Is there a gap in a qutrit chain with the moves 02 ↔ 11 ↔ 20 and 12 ↔ 21?

Each site of an infinite chain has the states |0⟩, |1⟩, |2⟩, and H = Σhᵢ, where hᵢ acts on 2 consecutive sites as P₁ + P₂ + P₃, with orthogonal projectors on
P₁: |02⟩ − |11⟩ + |20⟩
P₂: |12⟩ − 3|21⟩
P₃: |01⟩
Bound Δ, the infimum of the positive spectrum over all finite defects and domain walls between zero-energy states.

Lower bounds on the levels εₘ are rounded down.

The moves conserve the count N(1) + 2N(2). Up to period 3, the repeating patterns on which no term acts are 0 and 2.

On 3 sites, h₁+h₂ splits the strings on which it acts into connected classes:
001 (and 2 more with this spectrum): 1
002 011 020 110 200: [[1,−1,1,0,0], [−1,4,−1,0,0], [1,−1,2,−1,1], [0,0,−1,1,−1], [0,0,1,−1,1]]/3, eigenvalues 0 (×2), 1/3, 1, 5/3
012 021 102 111 120 201 210: [[33,−9,0,0,0,0,0], [−9,37,0,−10,0,10,0], [0,0,10,−10,10,0,0], [0,−10,−10,20,−10,−10,0], [0,0,10,−10,13,0,−9], [0,10,0,−10,0,40,0], [0,0,0,0,−9,0,27]]/30, characteristic polynomial x(900x⁶ − 5400x⁵ + 12710x⁴ − 14840x³ + 8822x² − 2364x + 171), eigenvalues 0, 0.110, 0.749, 0.851, 1.15, …
022 112 121 202 211 220: [[10,−10,0,10,0,0], [−10,13,−9,−10,0,0], [0,−9,30,0,−9,0], [10,−10,0,20,−10,10], [0,0,−9,−10,37,−10], [0,0,0,10,−10,10]]/30, characteristic polynomial x²(x − 1)²(900x² − 1800x + 419), eigenvalues 0 (×2), (30 − √481)/30, 1 (×2), (30 + √481)/30
122 212 221: [[1,−3,0], [−3,10,−3], [0,−3,9]]/10, eigenvalues 0, 7/10, 13/10

Lower bounds. Let εₘ be the least nonzero level of m consecutive terms with open ends. Terms more than 1 apart commute, so their products are ≥ 0, and ‖h‖ ≤ 1. Squaring the block and adding its translates, as Knabe did, then gives Δ ≥ (mεₘ − 1)/(m − 1), which no length below makes positive. A semidefinite program also looks for a γ for which H² − γH splits into positive m-term pieces and positive distant products, so Δ ≥ γ.
m | largest matrix | εₘ ≥ | in the class of | unknowns in the program | γ | seconds
2 | 7 | 0.1096 | 012 | 3 | fails (≈ −0.60) | 0.03
3 | 19 | 0.0915 | 0012 | 43 | fails (≈ −0.020) | 0.05
4 | 51 | 0.0781 | 00012 | 456 | none | 0.3
5 | 141 | 0.0655 | 000012 | – | not run | 0.1

Upper bounds. H maps a finite defect in such patterns only to other shapes and positions of it, and any positive level among these is at least Δ (z is the Bloch phase per step, tried at ±1). A search of hundreds of defects for low levels gave these examples:
- …222 1 222… only hops, in steps of 1. On it 10H = 10 − 3z − 3z⁻¹. At z = 1 this is 2/5.
- …000 2 000… and …000 11 000… form a closed class, which travels in steps of 1. On it 3H = [[2+z+z⁻¹,−1−z⁻¹], [−1−z,4]]. Its rank is 1 at z = −1, with null vector (1, 0), but 2 at z = 1. So a band rises continuously from zero, as about 0.25 times the squared change in wave number.

Hence Δ = 0, and no block of any length could give a positive bound.